Which orbitals give the best lower bound from a few operators: 7 electrons in 5 orbitals of the radical CC(=S)C1=C[CH]1 with its C2–S bond stretched to 2.00 Å

The radical C₅H₅S (SMILES CC(=S)C1=C[CH]1, with its heavy atoms numbered from the left), with its C2–S bond stretched from 1.71 to 2.00 Å. Its heavy atoms lie in the xy plane. We keep 7 electrons in 5 delocalized ROHF/6-31G orbitals of the doublet, named by their main parts, and freeze the other 44. Filled in the mean field: 1 = s(S) + σ(C2–S), 2 = s(S) − σ(C2–S), 3 = p(S). Half filled: 4 = pz(S). Empty: 5 = σ*(C2–S).

Let a_p and b_p remove an up and a down electron from orbital p, and E_pq = a_p†a_q + b_p†b_q. Then H = Σ h_pq E_pq + ½ Σ (pq|rs) (E_pq E_rs − δ_qr E_ps) is defined by these rounded integrals, with h_pq = h_qp and (pq|rs) = (qp|rs) = (rs|pq). Any others are set to zero. That can drop small repulsion integrals, apart from their mean field, which we add to h. With that and the rounding, this H is only a model of the active space. Energies are in millihartree.
h11 = −3357, h22 = −2773, h33 = −2758, h44 = −2678, h55 = −2266, h12 = −54, h15 = 248, h25 = −233
(11|11) = 503, (11|22) = 430, (11|33) = 456, (11|44) = 442, (11|55) = 418, (22|22) = 442, (22|33) = 378, (22|44) = 371, (22|55) = 438, (33|33) = 465, (33|44) = 401, (33|55) = 351, (44|44) = 436, (44|55) = 348, (55|55) = 504
(12|12) = 100, (13|13) = 93, (14|14) = 86, (15|15) = 59, (23|23) = 24, (24|24) = 23, (25|25) = 123, (34|34) = 24, (35|35) = 16, (45|45) = 16
(11|12) = 2, (11|15) = −60, (11|25) = 47, (22|12) = −11, (22|15) = 3, (22|25) = −8, (33|12) = 34, (33|15) = −51, (33|25) = 60, (44|12) = 32, (44|15) = −46, (44|25) = 53, (55|12) = −69, (55|25) = −78
(12|15) = 17, (12|25) = 78, (13|23) = 24, (13|35) = −22, (14|24) = 26, (14|45) = −20, (15|25) = −34, (23|35) = 7, (24|45) = 6

E₀ is the lowest energy of this finite-basis H for 7 electrons with total spin 1/2. ⟨H⟩ is linear in the moments γ_pq = ⟨E_pq⟩ and Γ(pq|rs) = ⟨E_pq E_rs⟩ − δ_qr γ_ps, the spin-free one- and two-electron reduced density matrices (RDMs). As H is real, we can take the state to be real, with γ_pq = γ_qp and Γ(pq|rs) = Γ(rs|pq) = Γ(qp|sr). Minimizing ⟨H⟩ over all values of the moments that meet a chosen set of necessary conditions is a semidefinite program, and gives a lower bound (the variational 2-RDM method, or bootstrap).

Our operators are the excitations E_pq, the triplet excitations M_pq = √6 b_p†a_q, the singlet pairs S_pq = b_q a_p + b_p a_q, the triplet pairs T_pq = √6 a_q a_p, the hole pairs S† and T†, and c_p = √2 a_p and c†. The square roots only clear fractions. Averaging a state over all directions of its spin leaves γ and Γ unchanged, so we always do so, for trial states too. Then γ and Γ determine the averages of our operators' products. Normal ordering gives
⟨E_pq†E_rs⟩ = δ_pr γ_qs + Γ(qp|rs)
⟨M_pq†M_rs⟩ = 3δ_pr γ_qs − Γ(qp|rs) − 2Γ(qs|rp)
⟨S_pq†S_rs⟩ = Γ(pr|qs) + Γ(ps|qr)
⟨T_pq†T_rs⟩ = Γ(pr|qs) − Γ(ps|qr)
For holes, add 2δ_pq w_rs + 2δ_rs w_pq − δ_ps w_rq − δ_rq w_ps to each Γ(pq|rs), where w = δ − γ.

The N-representability conditions that we impose are:
- Sum rules, two for the number of electrons and one for the total spin: Σ γ_pp = 7, Σ_r Γ(pq|rr) = 6γ_pq and Σ Γ(pq|qp) = −12.
- Box bounds: 0 ≤ γ_pp ≤ 2, 0 ≤ Γ(pp|qq) ≤ 4, and any other γ is within ±1 and Γ within ±2.
- ⟨A†A⟩ ≥ 0 for each single operator A above.
- The square O†O has ⟨O†O⟩ ≥ 0 for every real combination O of the operators in a chosen basis, so that their moment matrix ⟨A†B⟩ is positive semidefinite. It has a block for each type of operator, and the constant 1 counts as type E. Complete blocks give the P (S, T), Q (S†, T†) and G (E, M) conditions.

This H is small enough to diagonalize, so we do that first. To make a trial state, we take the main kets of the exact lowest state, and optimize and round their amplitudes. This trial state, which we don't normalize, gives an upper bound. In its kets, pq creates the singlet pair a_p†b_q† + a_q†b_p†, pp creates a_p†b_p†, and a lone p creates a_p†.
ψ = 100|11 22 33 4⟩ − 13|11 33 55 4⟩ − 3|12 33 55 4⟩ − 3|22 33 55 4⟩ + 2|11 33 45 2⟩ + 2|14 22 33 5⟩ − |11 22 55 4⟩
Its energy is U ≈ −12147.763, and its correlation energy, counted from its first ket, is 21. The orbitals hold 2.00, 1.96, 2.00, 1.00 and 0.04 electrons. By the gap we mean U minus the lower bound, and by a gain or loss a rise or fall of the lower bound. We also solve with complete blocks beforehand, and use that bound and E₀ to judge our progress and decide when to stop.

We start with an empty basis. The bound is then −17043.

A complete block is the same condition in any orbitals, but a few operators are not, and nor are the box bounds. We add up to 21 operators in these orbitals, and then start again in localized orbitals that span the same space. To set that budget, we made a first run in each set of orbitals, not shown here. Each could go past 9 operators while its gap was still large, but had to stop once it had 21 or more. They added 21 and 21 respectively, and both were cut off with their gaps still large. We took the smallest number, but at least 9. At each step we look for single operators or small groups that would rule out the current minimizer, and shortlist them, mainly by cheap estimates that use ψ. We try each candidate by solving again, and keep the one that raises the bound most per operator. Those that we show or work through are picked afterwards: the winner, and a sample that favours large gains and violations. Choices are made before rounding, and ties or very near ties are broken arbitrarily. Gains, losses and computed bounds follow from the rounded gaps, so a very small gain or loss shows as zero. Moments, matrix entries, weights and other diagnostics are each rounded from unrounded values, so they can disagree in the last digits, or show as zero when small. Numbers are computed in floating point unless they are called proved. Proved bounds are rounded outwards, and the windows between them come from the printed numbers, as do percentages. By the minimizer we mean the optimal moments, taken near their analytic centre if they aren't unique.

In tables, O combines the new operators, and perhaps some already in the basis, so that its square has a negative average at the minimizer.

Steps 1 to 3, showing only what we keep:
step | gap | add | O | ⟨O†O⟩ | in ψ | gain
1 | 4895 | S15, S25, S55 | S15 − S25 + S55 | −24 | 0.1 | 905
2 | 3990 | S22 | S15 + S22 − S25 | −12 | 4.0 | 683
3 | 3307 | S12 | S12 + 0.9 S15 − 0.8 S55 | −12 | 1.8 | 550

The dual solution is a certificate: it writes ⟨H⟩ as the bound plus nonnegative terms, such as weighted squares. A term's slack is its value in ψ, so the slacks add up to the gap and show where the bound, or ψ, falls short. In a tight certificate, an operator's square can therefore have a large weight only if the operator nearly annihilates ψ. A certificate's split into squares isn't unique, so squares that we quote in different places can come from different splits.

Step 4. The gap is 2757. We try 22 candidates, and show 11.
(a) The minimizer has Γ(14|54) = 2 (0.00 in ψ; coefficient −40 in ⟨H⟩, counting every term with this moment) and Γ(13|53) = 2 (0.00 in ψ; coefficient −44 in ⟨H⟩). For A = S15, B = S44, C = S33 and D = S11,
⟨A†A⟩ = Γ(11|55) + Γ(15|51) = 0.45
⟨A†B⟩ = 2Γ(14|54) = 4, ⟨B†B⟩ = 2Γ(44|44) = 0
⟨A†C⟩ = 2Γ(13|53) = 4, ⟨B†C⟩ = 2Γ(34|34) = −4, ⟨C†C⟩ = 2Γ(33|33) = 2.21
⟨A†D⟩ = 2Γ(11|15) = 4, ⟨B†D⟩ = 2Γ(14|14) = −4, ⟨C†D⟩ = 2Γ(13|13) = −4, ⟨D†D⟩ = 2Γ(11|11) = 4
So O = A − B − 0.9C − 0.8D has ⟨O†O⟩ = −36, against 5.9 in ψ.
Adding S11, S33 and S44 would constrain Γ(12|12), Γ(13|13), Γ(14|14), Γ(15|15) and 14 more, whose box-bound terms have slack 201 + 186 + 172 + 115 + 778 = 1452. They gain 1092, and separately they gain 329, 187 and 191.
(b) The minimizer has Γ(14|54) = 2 (0.00 in ψ; coefficient −40 in ⟨H⟩), Γ(24|54) = −2 (0.00 in ψ; coefficient 12 in ⟨H⟩), Γ(12|55) = 2 (0.02 in ψ; coefficient −138 in ⟨H⟩), Γ(11|55) = 0.89, Γ(15|51) = −0.45, Γ(15|52) = −1.55, Γ(22|55) = 0.89, Γ(25|52) = −0.45 and Γ(44|44) = 0. For O = S44 − 0.7 S15 + 0.7 S25,
⟨O†O⟩ = 2Γ(44|44) + 0.49[Γ(11|55) + Γ(15|51)] + 0.49[Γ(22|55) + Γ(25|52)] − 2.8Γ(14|54) + 2.8Γ(24|54) − 0.98[Γ(12|55) + Γ(15|52)] = 0.00 + 0.22 + 0.22 − 5.60 − 5.60 − 0.44 = −11.20, against less than 0.1 in ψ.
Adding S44 would constrain Γ(14|24), Γ(14|54), Γ(24|24), Γ(45|45) and Γ(24|54), whose box-bound terms have slack 104 + 80 + 46 + 32 + 24 = 286. It gains 191.
Gains from other candidates: M12 and M21 → 200; M13, M23 and M35 → 266; M14, M24 and M45 → 242; S11 → 329; S11 and S33 → 642; S33 → 187; S33 and S44 → 493; S11†, S22† and S33† → 434; S13† and S23† → 206.
We keep S11, S33 and S44.

Step 5. The gap is 1665. We try 22 candidates, and show 10.
The off-diagonal moments that lower the minimizer's energy most, relative to ψ, are Γ(12|25) = −2 (0.02 in ψ; coefficient 156 in ⟨H⟩), Γ(12|55) = 2 (0.02 in ψ; coefficient −138 in ⟨H⟩) and Γ(25|33) = −2 (−0.04 in ψ; coefficient 120 in ⟨H⟩).
add | O | ⟨O†O⟩ | in ψ | gain
E12, E52 | E12 + 0.7 E52 | −1.9 | 1.0 | 130
E12, E55 | E12 − 0.9 E55 | −3.3 | 0.04 | 174
M12, M33 | M12 − 0.9 M33 | −10 | <0.1 | 144
M12, M33, M44 | M12 − 0.7 M33 − 0.7 M44 | −16 | 1.5 | 298
M13, M23 | M13 − M23 | −12 | 0.2 | 150
M13, M23, M53 | M13 − M23 + 0.8 M53 | −28 | 4.0 | 299
M14, M24 | M14 − M24 | −12 | 0.1 | 138
S13†, S23† | S13† + S23† | −7.6 | 0 | 181
S14†, S24† | S14† + S24† | −7.6 | 0.01 | 196
T15†, T25† | T15† − T25† | −9.0 | <0.01 | 233
We keep T15† and T25†. Since T15† puts an electron into the nearly full s(S) + σ(C2–S), it nearly annihilates ψ, and its square averages to only 0.0012 there. The new certificate has T15† in the square of T15† − 0.43 T25†, with weight 69, and its cross terms with T15† supply −59 of the coefficient −138 of Γ(12|55) in ⟨H⟩.

Step 6. The gap is 1432. We try 22 candidates, and show 9.
Slack in each block or other part of the certificate, leaving out any that rounds to zero: box bounds 863, single operators 17, S 552.
Terms with most slack, taking at most one from each block: the square of S11 + 0.65 S22 + 0.64 S33 + 0.41 S55 + … with weight 41 has 288; 67(2 + Γ(12|25)) has 136; 52(2 + Γ(14|42)) has 104.
add | O | ⟨O†O⟩ | in ψ | gain
E13, E23 | E13 + E23 | −4.0 | 0.02 | 96
E13, E31, E35 | E31 − E35 + 0.6 E13 | −7.2 | <0.01 | 202
E14, E24 | E14 + E24 | −4.0 | 0.01 | 104
M12, M33 | M12 − M33 | −12 | <0.1 | 131
M14, M24, M54 | M14 − M24 + 0.9 M54 | −31 | 2.4 | 153
M15, M21, M33 | M33 + 0.8 M15 − 0.8 M21 | −21 | 0.1 | 277
M15, M21, M33, M44 | M15 − M21 + 0.9 M33 + 0.9 M44 | −46 | 2.4 | 474
M21, M44 | M21 − M44 | −12 | 3.1 | 119
T12† | T12† − T15† | −9.1 | <0.01 | 69
We keep M15, M21, M33 and M44.

Step 7. The gap is 958. We try 22 candidates, and show 7.
Slack by part: box bounds 416, single operators 5, M 17, S 520.
Off the diagonal, the energy is lowered most by Γ(12|25) = −2 (0.02 in ψ; coefficient 156 in ⟨H⟩), Γ(12|55) = 1.74 (0.02 in ψ; coefficient −138 in ⟨H⟩) and Γ(25|33) = −2 (−0.04 in ψ; coefficient 120 in ⟨H⟩).
add | O | ⟨O†O⟩ | in ψ | gain
E12, E52 | E12 + 0.7 E52 | −2.1 | 1.0 | 129
M22 | M15 − M22 | −5.6 | 0.02 | 183
M25 | M25 − 0.9 M44 | −10 | 2.4 | 125
M51 | M15 + 0.2 M51 | −0.26 | 0.32 | 5
M52 | M44 − 0.7 M52 | −5.4 | 5.8 | 71
S11†, S22†, S33† | S11† + 0.7 S33† + 0.6 S22† | −5.9 | 0.05 | 121
T12† | T12† − T15† | −10 | <0.1 | 124
We keep M22, which flips the spin in s(S) − σ(C2–S).

Step 8. The gap is 775. We try 22 candidates, and show 12.
Terms with most slack: the square of S11 + 0.65 S22 + 0.62 S33 + 0.4 S55 + … with weight 41 has 283; 42(2 + Γ(25|33)) has 83.
(a) The minimizer has Γ(23|35) = −2 (0.02 in ψ; coefficient 14 in ⟨H⟩), Γ(25|33) = −2 (−0.04 in ψ; coefficient 120 in ⟨H⟩), γ33 = 1.59, γ55 = 0.23, Γ(22|55) = 0.41, Γ(25|52) = −0.23 and Γ(33|33) = 1.32. For O = M25 − 0.9 M33,
⟨O†O⟩ = [3γ55 − 2Γ(22|55) − Γ(25|52)] + 0.81[3γ33 − 3Γ(33|33)] + 1.8[2Γ(23|35) + Γ(25|33)] = 0.10 + 0.66 − 10.80 = −10.04, against 0.1 in ψ.
Adding M25 gains 111.
(b) The minimizer has Γ(12|51) = −2 (0.02 in ψ; coefficient 34 in ⟨H⟩) and Γ(11|25) = 1.53 (−0.03 in ψ; coefficient 94 in ⟨H⟩). For A = T12† and B = T15†,
⟨A†A⟩ = 6 − 3γ11 − 3γ22 + Γ(11|22) − Γ(12|21) = 0
⟨A†B⟩ = −3γ25 + Γ(11|25) − Γ(12|51) = 4.89, ⟨B†B⟩ = 6 − 3γ11 − 3γ55 + Γ(11|55) − Γ(15|51) = 0.01
So O = A − B has ⟨O†O⟩ = −10, against less than 0.1 in ψ.
Adding T12† gains 63.
(c) The minimizer has Γ(12|12) = −0.83 (0.01 in ψ; coefficient 100 in ⟨H⟩), γ11 = 2.00, γ22 = 1.95, Γ(11|22) = 3.89 and Γ(12|21) = −1.94. For O = M12 − M21,
⟨O†O⟩ = [3γ22 − 2Γ(11|22) − Γ(12|21)] + [3γ11 − 2Γ(11|22) − Γ(12|21)] + 6Γ(12|12) = 0.01 + 0.16 − 4.98 = −4.81, against 0.16 in ψ.
Adding M12 gains 170.
Gains from other candidates: E11, E25 and E33 → 102; E12 and E15 → 52; M51 → 10; M52 → 59; M55 → 23; S23 and S35 → 52; S11†, S22† and S33† → 113; S11† and S33† → 62; S12† and S33† → 46.
We keep M12, which moves an electron from s(S) − σ(C2–S) to s(S) + σ(C2–S) and flips its spin. Since M12 puts an electron into the nearly full s(S) + σ(C2–S), it nearly annihilates ψ, and its square averages to only 0.0076 there. The new certificate has M12 in the square of M12 + 0.33 M15 + 0.25 M22 − 0.12 M21 + …, with weight 87, and its cross terms with M12 supply 63 of the coefficient 100 of Γ(12|12) in ⟨H⟩.

If a square averages to −v at the minimizer, forcing it up to zero should raise the bound by about kv²/2, where k is its stiffness. A new operator often gains more than that, since it allows other squares too. One extra solve gives the stiffness of every square: 1/k = gᵀ(∇²Φ)⁻¹g, where g is the gradient of that average with respect to the independent moments, and Φ = −μ Σ log det is the interior-point solver's barrier, summed over the blocks and scalar inequalities, at the central path's point with μ = gap/200. These estimates can be a poor guide, so we leave them out at steps where box bounds account for much of the gap, and out of a step's table, or its set of worked examples, if that has an estimate far above the gap.

Step 9. The gap is 605. We try 22 candidates, and show 10.
Off the diagonal, the energy is lowered most by γ15 = −0.72 (−0.02 in ψ; coefficient 496 in ⟨H⟩), Γ(25|33) = −2 (−0.04 in ψ; coefficient 120 in ⟨H⟩) and Γ(11|25) = −2 (−0.03 in ψ; coefficient 94 in ⟨H⟩).
add | lowest eigenvector of the enlarged matrix | eigenvalue −v | eigenvector's square in ψ | k | kv²/2 | gain
E13, E31 | 0.7 E13 + 0.7 E31 | −1.4 | <0.01 | 170 | 167 | 87
E13, E32 | 0.8 E13 + 0.7 E32 | −1.0 | <0.01 | 280 | 140 | 73
E32, E35 | 0.7 E35 + 0.7 E32 | −2.7 | <0.01 | 43 | 157 | 40
M11 | 0.7 M11 + 0.5 M21 + 0.5 M12 + 0.1 M15 + … | −5.5 | 0.01 | 19 | 287 | 120
M25 | 0.7 M25 − 0.5 M33 − 0.4 M44 + 0.2 M21 + … | −8.1 | 0.55 | 9.1 | 299 | 118
S13, S23, S35 | 0.7 S35 + 0.6 S23 + 0.3 S13 | −3.7 | 0.90 | 28 | 192 | 58
S23, S35 | 0.8 S35 + 0.6 S23 | −3.3 | 0.81 | 39 | 212 | 51
S11†, S12† | 0.7 S12† − 0.7 S11† | −2.5 | 0.01 | 45 | 141 | 74
S11†, S33† | 0.7 S11† + 0.7 S33† | −3.0 | <0.01 | 64 | 288 | 102
T12† | 0.7 T12† + 0.6 T25† + 0.3 T15† | −2.2 | <0.01 | 11 | 27 | 19
We keep M11, which flips the spin in s(S) + σ(C2–S). The new certificate has M11 in the square of M11 + 0.58 M21 − 0.13 M22 + 0.11 M15 + …, with weight 33, and its cross terms with M11 supply 17 of the coefficient 100 of Γ(12|21) in ⟨H⟩.

Steps 10 to 12, showing only what we keep:
step | gap | add | O | ⟨O†O⟩ | in ψ | gain
10 | 485 | M25 | M25 − M33 | −11 | 0.1 | 125
11 | 360 | S11†, S33† | S11† + S33† | −5.6 | 0.01 | 57
12 | 303 | S44† | S11† + S44† | −6.3 | <0.01 | 89

With 21 operators added, the bound is −12361.9 and the gap is 214.1.

The sum-of-squares certificate for the conditions that we chose, rounded to rational numbers and verified in exact arithmetic, proves E₀ ≥ −12361.9. These are some of its main squares:
weight | operator | slack
166 | S25 − 0.4 S15 − 0.39 S55 + 0.06 S12 + … | 2
71 | M15 − 0.52 M22 + 0.16 M33 + 0.15 M44 + … | 5
63 | S55 + 0.49 S22 − 0.21 S12 + 0.2 S11 + … | 43

With the trial state, we have proved −12361.9 ≤ E₀ ≤ −12147.7, a window of 214.2, or 10 times ψ's correlation energy. Our earlier diagonalization gave E₀ ≈ −12147.9, so the lower bound is off by 214.0 and the upper by 0.2.

Now take localized orbitals. In terms of the first set of orbitals χ, they are:
1 = s(S) ≈ 0.85χ1 + 0.52χ2
2 = σ(C2–S) ≈ 0.52χ1 − 0.85χ2
3 = p(S) ≈ χ3
4 = pz(S) ≈ χ4
5 = σ*(C2–S) ≈ χ5
The integrals are rounded afresh, so E₀ may change a little:
h11 = −3246, h22 = −2884, h33 = −2758, h44 = −2678, h55 = −2266, h12 = −236, h15 = 90, h25 = 328
(11|11) = 546, (11|22) = 363, (11|33) = 465, (11|44) = 451, (11|55) = 362, (22|22) = 534, (22|33) = 369, (22|44) = 362, (22|55) = 494, (33|33) = 465, (33|44) = 401, (33|55) = 351, (44|44) = 436, (44|55) = 348, (55|55) = 504
(12|12) = 32, (13|13) = 96, (14|14) = 92, (15|15) = 46, (23|23) = 22, (24|24) = 17, (25|25) = 135, (34|34) = 24, (35|35) = 16, (45|45) = 16
(11|12) = −13, (11|15) = 29, (11|25) = −101, (22|12) = 44, (22|15) = −57, (22|25) = 38, (33|12) = 19, (33|15) = −12, (33|25) = −78, (44|12) = 17, (44|15) = −11, (44|25) = −69, (55|12) = 23, (55|15) = −41, (55|25) = 66
(12|15) = −37, (12|25) = −9, (13|23) = 20, (13|35) = −15, (14|24) = 16, (14|45) = −14, (15|25) = −13, (23|35) = −17, (24|45) = −15

As before, we first diagonalize H, solve with complete blocks, and make a trial state:
ψ = 200|11 22 33 4⟩ − 26|11 33 55 4⟩ − 6|12 33 55 4⟩ − 5|11 33 45 2⟩ − 5|22 33 55 4⟩ − 3|11 22 55 4⟩ + 3|14 22 33 5⟩
Its energy is U ≈ −12146.631, and its correlation energy, counted from its first ket, is 21. The orbitals hold 2.00, 1.96, 2.00, 1.00 and 0.04 electrons.

With the same starting basis, the bound is −16496.

Steps 1 to 5, showing only what we keep:
step | gap | add | O | ⟨O†O⟩ | in ψ | gain
1 | 4349 | M11, M21, M22, M25 | M21 − 0.9 M22 + 0.9 M25 + 0.6 M11 | −54 | 0.2 | 1088
2 | 3261 | M55 | M25 − M55 | −12 | 0.1 | 621
3 | 2640 | M15 | M11 − M15 | −18 | <0.1 | 492
4 | 2148 | M12 | M12 + 0.8 M25 | −8.3 | 0.08 | 293
5 | 1855 | M52 | M15 + 0.9 M52 | −8.8 | 4.5 | 270

Step 6. The gap is 1585. We try 22 candidates, and show 10.
Terms with most slack: 96(2 + Γ(13|13)) has 192; 92(2 + Γ(14|14)) has 184; the square of M52 + 0.48 M12 − 0.43 M25 − 0.26 M55 + … with weight 18 has 94.
(a) The minimizer has Γ(13|13) = −2 (0.00 in ψ; coefficient 96 in ⟨H⟩), γ11 = 1.78, γ33 = 2 and Γ(13|31) = −1.78. For O = E31 + 0.9 E13,
⟨O†O⟩ = [γ11 + Γ(13|31)] + 0.81[γ33 + Γ(13|31)] + 1.8Γ(13|13) = 0.00 + 0.18 − 3.60 = −3.42, against less than 0.01 in ψ.
Adding E13 and E31 would constrain Γ(13|13), whose box-bound term has slack 192. They gain 171.
(b) The minimizer has Γ(14|14) = −2 (0.00 in ψ; coefficient 92 in ⟨H⟩), Γ(34|34) = −2 (0.00 in ψ; coefficient 24 in ⟨H⟩), γ44 = 1.22, Γ(11|11) = 1.56, Γ(33|33) = 2 and Γ(44|44) = 0.44. For O = S11† + S33† + S44†,
⟨O†O⟩ = [4 − 4γ11 + 2Γ(11|11)] + [4 − 4γ33 + 2Γ(33|33)] + [4 − 4γ44 + 2Γ(44|44)] + 4Γ(13|13) + 4Γ(14|14) + 4Γ(34|34) = 0.00 + 0.00 + 0.00 − 8.00 − 8.00 − 8.00 = −24.00, against less than 0.1 in ψ.
Adding S11†, S33† and S44† would constrain Γ(13|13), Γ(14|14) and Γ(34|34), whose box-bound terms have slack 192 + 184 + 48 = 424. They gain 424.
(c) The minimizer has Γ(13|35) = 2 (0.01 in ψ; coefficient −30 in ⟨H⟩), Γ(11|55) = 1.78 (0.07 in ψ), Γ(15|33) = 1.66 (−0.03 in ψ; coefficient −24 in ⟨H⟩), γ55 = 0.98 and Γ(15|51) = −0.98. For O = M15 + M33,
⟨O†O⟩ = [3γ55 − 2Γ(11|55) − Γ(15|51)] + [3γ33 − 3Γ(33|33)] − 2[2Γ(13|35) + Γ(15|33)] = 0.36 + 0.00 − 11.32 = −10.96, against less than 0.1 in ψ.
Adding M33 would constrain Γ(13|32), Γ(23|35), Γ(13|35) and Γ(25|33), whose box-bound terms have slack 80 + 69 + 60 + 35 = 244. It gains 161.
Gains from other candidates: E14 and E41 → 145; M14, M24 and M45 → 114; M14 and M45 → 53; M14, M45 and M54 → 85; M51 → 95; S11, S44 and S55 → 160; S23† and S35† → 65.
We keep M33, which flips the spin in p(S).

Step 7. The gap is 1424. We try 22 candidates, and show 12.
(a) The minimizer has Γ(14|45) = 2 (0.03 in ψ; coefficient −28 in ⟨H⟩), Γ(44|44) = 1.76 (0.00 in ψ), Γ(15|44) = 1.73 (−0.01 in ψ; coefficient −22 in ⟨H⟩), γ44 = 1.88, γ55 = 0.94, Γ(11|55) = 1.77 and Γ(15|51) = −0.94. For O = M15 + M44,
⟨O†O⟩ = [3γ55 − 2Γ(11|55) − Γ(15|51)] + [3γ44 − 3Γ(44|44)] − 2[2Γ(14|45) + Γ(15|44)] = 0.22 + 0.36 − 11.46 = −10.88, against 2.9 in ψ.
Adding M44 would constrain Γ(14|42), Γ(24|45) and Γ(14|45), whose box-bound terms have slack 64 + 59 + 55 = 178. It gains 166.
(b) The minimizer has Γ(35|35) = −2 (−0.03 in ψ; coefficient 16 in ⟨H⟩), Γ(15|15) = −2 (−0.05 in ψ; coefficient 46 in ⟨H⟩), Γ(13|13) = −2 (0.00 in ψ; coefficient 96 in ⟨H⟩), Γ(11|11) = 1.63, Γ(33|33) = 0.61 and Γ(55|55) = 0. For O = S55 + 0.9 S33 + 0.8 S11,
⟨O†O⟩ = 2Γ(55|55) + 1.62Γ(33|33) + 1.28Γ(11|11) + 3.6Γ(35|35) + 3.2Γ(15|15) + 2.88Γ(13|13) = 0.00 + 0.99 + 2.09 − 7.20 − 6.40 − 5.76 = −16.28, against 5.6 in ψ.
Adding S11, S33 and S55 would constrain Γ(13|13), Γ(15|15) and Γ(35|35), whose box-bound terms have slack 192 + 90 + 32 = 314. They gain 166.
(c) The minimizer has Γ(14|14) = −2 (0.00 in ψ; coefficient 92 in ⟨H⟩), Γ(11|44) = 3.39 (2.00 in ψ), γ11 = 1.81 and Γ(14|41) = −1.69. For O = M14 − M41,
⟨O†O⟩ = [3γ44 − 2Γ(11|44) − Γ(14|41)] + [3γ11 − 2Γ(11|44) − Γ(14|41)] + 6Γ(14|14) = 0.55 + 0.34 − 12.00 = −11.11, against 3.0 in ψ.
Adding M14 and M41 would constrain Γ(14|14), whose box-bound term has slack 184. They gain 162, though neither helps alone.
Gains from other candidates: E13, E23 and E31 → 278; E13 and E31 → 149; E14 and E41 → 162; E14, E41 and E45 → 269; M13, M23 and M35 → 145; M13, M35 and M53 → 108; M51 → 93; S11† and S33† → 192; S11†, S33† and S44† → 424.
We keep M44, which flips the spin in pz(S).

Step 8. The gap is 1258. We try 22 candidates, and show 10.
Off the diagonal, the energy is lowered most by Γ(25|33) = 2 (0.04 in ψ; coefficient −156 in ⟨H⟩), Γ(13|13) = −2 (0.00 in ψ; coefficient 96 in ⟨H⟩) and Γ(14|14) = −2 (0.00 in ψ; coefficient 92 in ⟨H⟩).
add | O | ⟨O†O⟩ | in ψ | gain
E13, E31 | E13 + E31 | −3.8 | 0.01 | 156
M14, M41, M45, M54 | M14 + M45 − M54 − 0.9 M41 | −52 | 5.5 | 232
M14, M45 | M14 + M45 | −11 | 0.1 | 52
M51 | M15 − 0.8 M51 | −7.7 | 3.5 | 96
S11, S33, S44, S55 | S44 + S55 + 0.8 S11 + 0.8 S33 | −33 | 4.9 | 348
S11†, S33†, S44† | S11† + S33† + S44† | −24 | <0.1 | 424
S11†, S33†, S44†, S55† | S11† + S33† + S44† + S55† | −48 | 3.6 | 580
S11†, S44† | S11† + S44† | −8.0 | <0.01 | 184
S12†, S44† | S12† + S44† | −8.0 | <0.01 | 64
S25†, S33† | S25† − S33† | −8.0 | <0.01 | 68
We keep S11†, S33†, S44† and S55†.

Step 9. The gap is 678. We try 22 candidates.
Terms with most slack: 40(2 + Γ(13|23)) has 80; the square of T45† with weight 23 has 69.
Off the diagonal, the energy is lowered most by Γ(25|33) = 2 (0.04 in ψ; coefficient −156 in ⟨H⟩), γ12 = 0.39 (0.01 in ψ; coefficient −472 in ⟨H⟩), Γ(25|52) = −1 (0.00 in ψ; coefficient 135 in ⟨H⟩) and γ25 = −0.16 (0.02 in ψ; coefficient 656 in ⟨H⟩).
As a check, we then solve for each operator not yet in block M, with these gains: M13 → 0; M14 → 0; M23 → 0; M24 → 0; M31 → 0; M32 → 0; M34 → 0; M35 → 0; M41 → 0; M42 → 0; M43 → 0; M45 → 0; M51 → 10; M53 → 0; M54 → 0.
And for each not yet in block S†: S12† → 155; S13† → 0; S14† → 0; S15† → 120; S22† → 148; S23† → 0; S24† → 0; S25† → 181; S34† → 0; S35† → 0; S45† → 0.
The best of these is also the best of our candidates. We keep S25†, which puts a singlet pair into σ(C2–S) and σ*(C2–S).

Step 10. The gap is 497. We try 22 candidates, and show 8.
Slack by part: box bounds 373, single operators 6, M 87, S† 31.
Terms with most slack: 40(2 + Γ(13|23)) has 80; 32(2 + Γ(14|24)) has 64.
Off the diagonal, the energy is lowered most by Γ(25|33) = 1.75 (0.04 in ψ; coefficient −156 in ⟨H⟩), γ25 = −0.30 (0.02 in ψ; coefficient 656 in ⟨H⟩) and γ12 = 0.35 (0.01 in ψ; coefficient −472 in ⟨H⟩).
add | O | ⟨O†O⟩ | in ψ | gain
E13, E32 | E13 + E32 | −3.8 | <0.01 | 71
E14, E45 | E14 − 0.8 E45 | −2.3 | 0.02 | 43
M14, M24, M42 | M42 − 0.8 M14 − 0.7 M24 | −18 | 3.0 | 87
M14, M45 | M14 + M45 | −11 | 0.1 | 53
S15, S44 | S15 − S44 | −6.4 | 0.04 | 43
S12† | S12† + S33† | −8.0 | <0.01 | 155
S12†, S15†, S22† | S33† + 0.6 S12† − 0.6 S15† + 0.6 S22† | −15 | <0.1 | 451
S22† | S22† + S33† | −8.0 | 0.08 | 165
We keep S22†, which puts a singlet pair into σ(C2–S).

Steps 11 to 14, showing only what we keep:
step | gap | add | O | ⟨O†O⟩ | in ψ | gain
11 | 332 | S12† | S12† + S33† | −8.0 | <0.01 | 165
12 | 167.1 | S15† | S15† − S33† | −8.0 | <0.01 | 121.3
13 | 45.8 | M32, M35 | M32 + M35 | −6.1 | <0.01 | 32.4
14 | 13.40 | M51 | M15 − 0.8 M25 + 0.2 M52 − 0.1 M51 | −0.064 | 0.041 | 2.94

With 21 operators added, the bound is −12157.09 and the gap is 10.46.

The sum-of-squares certificate for the conditions that we chose, rounded to rational numbers and verified in exact arithmetic, proves E₀ ≥ −12157.09. These are some of its main squares:
weight | operator | slack
175 | S15† − 0.64 S12† − 0.6 S22† − 0.09 S55† + … | 0.3
109 | M25 − 0.61 M12 − 0.4 M55 − 0.38 M11 + … | 1.6
99 | M15 − 0.5 M22 − 0.3 M12 − 0.19 M11 + … | 1.2
To see why S22† and S55† go together, note that S22†|11 33 55 4⟩ = S55†|11 22 33 4⟩. These kets have amplitudes −26 and 200 in ψ, so they cancel in S22† + 0.13 S55†. Its square averages to 0 in ψ, against 0.066 for S22† alone.

With the trial state, we have proved −12157.09 ≤ E₀ ≤ −12146.63, a window of 10.46, or 50% of ψ's correlation energy. Our earlier diagonalization gave E₀ ≈ −12146.75, so the lower bound is off by 10.34 and the upper by 0.12.

Each set of orbitals has its own trial state, and complete blocks would leave them gaps of 0.970 and 0.886. So to compare them, we give how far each gap is above that:
operators added, at most | delocalized orbitals | localized orbitals
0 | 4894 | 4348
4 | 3306 | 3260
8 | 1664 | 1584
13 | 1431 | 1257
17 | 484 | 166.2
21 | 213.1 | 9.57